Mean inverse distances in the exact ground state of masses 5, 1 and ∞ and charges −1, −1 and 6

In the 3D continuum (ħ = 1), three particles with masses 5, 1 and ∞ and charges −1, −1 and 6 have
H = p₁²/10 + p₂²/2 + 1/r₁₂ − 6/r₁₃ − 6/r₂₃.
E is the bottom of the spectrum, with particle 3 fixed. Bound ⟨1/r₁₂⟩ and ⟨1/r₂₃⟩ in the ground state.

Final and intermediate bounds are rounded outwards (lower ones down, upper ones up), with their coefficients rounded in the safe direction. Percentages come from the printed numbers.

1. A trial state. Any state's mean energy bounds E from above. Put r₁₂ = x + y, r₁₃ = x + z, r₂₃ = y + z, with volume r₁₂r₁₃r₂₃ dx dy dz. For the weight exp(−αx − βy − γz), let Π = αβγ. In units of 1/Π³, the overlap (the integral of 1) is 2(α + β + γ)(αβ + αγ + βγ) − 4Π, and the integral of 1/r₁₂ is 2α²β² + (α + β + γ)Π. By parts, ψ = e^(−F) has ⟨p²⟩ = ⟨∇²F⟩/2. Take ψ = exp(−3r₁₃ − r₂₃/2).
ψ² has (α, β, γ) = (6, 1, 7), Π = 42 and overlap 2·14·55 − 4·42 = 1372. 1/r₁₂ gives 2·6² + 588 = 660, 1/r₁₃ gives 2·42² + 588 = 4116 and 1/r₂₃ gives 2·7² + 588 = 686.
Then p₁² gives 3·4116 = 12348 and p₂² gives (1/2)·686 = 343. The kinetic energy is 0.1·12348 + (1/2)·343 = 1406.3 and the net attraction is −660 + 6·4116 + 6·686 = 28152.
Multiplying the exponents by λ gives ⟨H⟩ ≤ 1.025λ² − 20.51895λ. At λ ≈ 10.01, E ≤ −20.51895²/(4·1.025) ≤ −102.689. That's below the threshold −90, so a ground state exists.

2. Bazley's bound. Without 1/r₁₂ the ground state is exp(−30r₁₃ − 6r₂₃), at −90 − 18 = −108, and the next level is 27/2 higher. The bare ground state has ⟨r₁₂⟩ = 3/60 + 3/12 − (3·30² + 7·30·6 + 3·6²)/(2·36³) ≤ 0.2565, so by Cauchy–Schwarz 1/r₁₂ is at least 1/0.2565 times its projector. That lifts this one state and leaves the next level where it is.
E ≥ −108 + min(1/0.2565, 27/2) = −53404/513 ≥ −104.102.

3. Varying the repulsion. The ground state is a trial state for H + s/r₁₂, so a lower bound L on that gives s⟨1/r₁₂⟩ ≥ L + 102.689.
s = −1: L = −108, so ⟨1/r₁₂⟩ ≤ 5.32.
s = −0.5: L = −108 + min((1/2)/0.2565, 27/2) ≥ −106.051, so ⟨1/r₁₂⟩ ≤ 6.73.
s = 1.2: L = −108 + min(2.2/0.2565, 27/2) ≥ −99.424, so ⟨1/r₁₂⟩ ≥ 2.72.
s = 2.4: L = −108 + min(3.4/0.2565, 27/2) ≥ −94.745, so ⟨1/r₁₂⟩ ≥ 3.31.
s = 4.1: L = −108 + min(5.1/0.2565, 27/2) = −94.5, so ⟨1/r₁₂⟩ ≥ 1.99.

4. Varying particle 2's attraction. The same works for H + s/r₂₃. For 1s exponents a and b, ⟨r₁₂⟩ = 3/(2a) + 3/(2b) − (3a² + 7ab + 3b²)/(2(a + b)³).
s = −3: the exponent becomes 9 and ⟨r₁₂⟩ ≤ 0.1760; L = −90 − 9²/2 + min(1/0.1760, 30.375) ≥ −124.819, so ⟨1/r₂₃⟩ ≤ 7.38.
s = −2: the exponent becomes 8 and ⟨r₁₂⟩ ≤ 0.1959; L = −90 − 8²/2 + min(1/0.1959, 24) ≥ −116.896, so ⟨1/r₂₃⟩ ≤ 7.11.
s = 2: the exponent becomes 4 and ⟨r₁₂⟩ ≤ 0.3794; L = −90 − 4²/2 + min(1/0.3794, 6) ≥ −95.365, so ⟨1/r₂₃⟩ ≥ 3.66.
s = 3: the exponent becomes 3 and ⟨r₁₂⟩ ≤ 0.5033; L = −90 − 3²/2 + min(1/0.5033, 3.375) ≥ −92.514, so ⟨1/r₂₃⟩ ≥ 3.39.

5. The virial theorem. The kinetic energy is T = −E ≥ 102.689, and dilating the bare bound −108 limits the attraction to 2√(108T). The repulsion is the attraction less 2T, and that limit falls for T > 27, so ⟨1/r₁₂⟩ ≤ 2(√(108·102.689) − 102.689) ≤ 5.25.

Result: 3.31 ≤ ⟨1/r₁₂⟩ ≤ 5.25 and 3.66 ≤ ⟨1/r₂₃⟩ ≤ 7.11. The trial state has 4.82 and 5.01, and the widths are 40.2% and 68.9% of those, against 1.4% for the energy. A large basis gives 4.88 and 5.11 (uncertified).

Second case. Three particles with masses 5, 1 and ∞ and charges −1/2, −1 and 6 have
H = p₁²/10 + p₂²/2 + 1/(2r₁₂) − 3/r₁₃ − 6/r₂₃.

1. A trial state. Take ψ = exp(−4r₁₃ − 3r₂₃/2).
ψ² has (α, β, γ) = (8, 3, 11), Π = 264 and overlap 2·22·145 − 4·264 = 5324. 1/r₁₂ gives 2·24² + 5808 = 6960, 1/r₁₃ gives 2·88² + 5808 = 21296 and 1/r₂₃ gives 2·33² + 5808 = 7986.
Then p₁² gives 4·21296 = 85184 and p₂² gives (3/2)·7986 = 11979. The kinetic energy is 0.1·85184 + (1/2)·11979 = 14507.9 and the net attraction is −(1/2)·6960 + 3·21296 + 6·7986 = 108324.
Multiplying the exponents by λ gives ⟨H⟩ ≤ 2.725λ² − 20.3463λ. At λ ≈ 3.733, E ≤ −20.3463²/(4·2.725) ≤ −37.979. That's below the threshold −45/2, so a ground state exists.

2. Bazley's bound. Without 1/(2r₁₂) the ground state is exp(−15r₁₃ − 6r₂₃), at −45/2 − 18 = −81/2, and the next level is 27/2 higher. The bare ground state has ⟨r₁₂⟩ = 3/30 + 3/12 − (3·15² + 7·15·6 + 3·6²)/(2·21³) ≤ 0.2738, so by Cauchy–Schwarz 1/(2r₁₂) is at least (1/2)/0.2738 times its projector.
E ≥ −81/2 + min((1/2)/0.2738, 27/2) ≥ −38.674.

3. Varying the repulsion. The ground state is a trial state for H + s/r₁₂, so a lower bound L on that gives s⟨1/r₁₂⟩ ≥ L + 37.979.
s = −0.5: L = −81/2 = −40.5, so ⟨1/r₁₂⟩ ≤ 5.05.
s = −0.25: L = −81/2 + min((1/4)/0.2738, 27/2) ≥ −39.587, so ⟨1/r₁₂⟩ ≤ 6.44.
s = 1.5: L = −81/2 + min(2/0.2738, 27/2) ≥ −33.196, so ⟨1/r₁₂⟩ ≥ 3.18.
s = 3.1: L = −81/2 + min(3.6/0.2738, 27/2) ≥ −27.352, so ⟨1/r₁₂⟩ ≥ 3.42.
s = 4.9: L = −81/2 + min(5.4/0.2738, 27/2) = −27, so ⟨1/r₁₂⟩ ≥ 2.24.

4. Varying particle 2's attraction. The same works for H + s/r₂₃.
s = −2: the exponent becomes 8 and ⟨r₁₂⟩ ≤ 0.2174; L = −45/2 − 8²/2 + min((1/2)/0.2174, 16.875) ≥ −52.201, so ⟨1/r₂₃⟩ ≤ 7.12.
s = −1: the exponent becomes 7 and ⟨r₁₂⟩ ≤ 0.2412; L = −45/2 − 7²/2 + min((1/2)/0.2412, 16.875) ≥ −44.928, so ⟨1/r₂₃⟩ ≤ 6.95.
s = 1: the exponent becomes 5 and ⟨r₁₂⟩ ≤ 0.3204; L = −45/2 − 5²/2 + min((1/2)/0.3204, 9.375) ≥ −33.440, so ⟨1/r₂₃⟩ ≥ 4.53.
s = 2: the exponent becomes 4 and ⟨r₁₂⟩ ≤ 0.3917; L = −45/2 − 4²/2 + min((1/2)/0.3917, 6) ≥ −29.224, so ⟨1/r₂₃⟩ ≥ 4.37.

5. The virial theorem. The kinetic energy is T = −E ≥ 37.979, and dilating the bare bound −81/2 limits the attraction to 2√((81/2)T). The repulsion is the attraction less 2T, and that limit falls for T > 81/8, so ⟨1/r₁₂⟩ ≤ 2(√((81/2)·37.979) − 37.979)/(1/2) ≤ 4.97.

Result: 3.42 ≤ ⟨1/r₁₂⟩ ≤ 4.97 and 4.53 ≤ ⟨1/r₂₃⟩ ≤ 6.95. The trial state has 4.88 and 5.60, and the widths are 31.8% and 43.2% of those, against 1.8% for the energy. A large basis gives 4.85 and 5.66 (uncertified).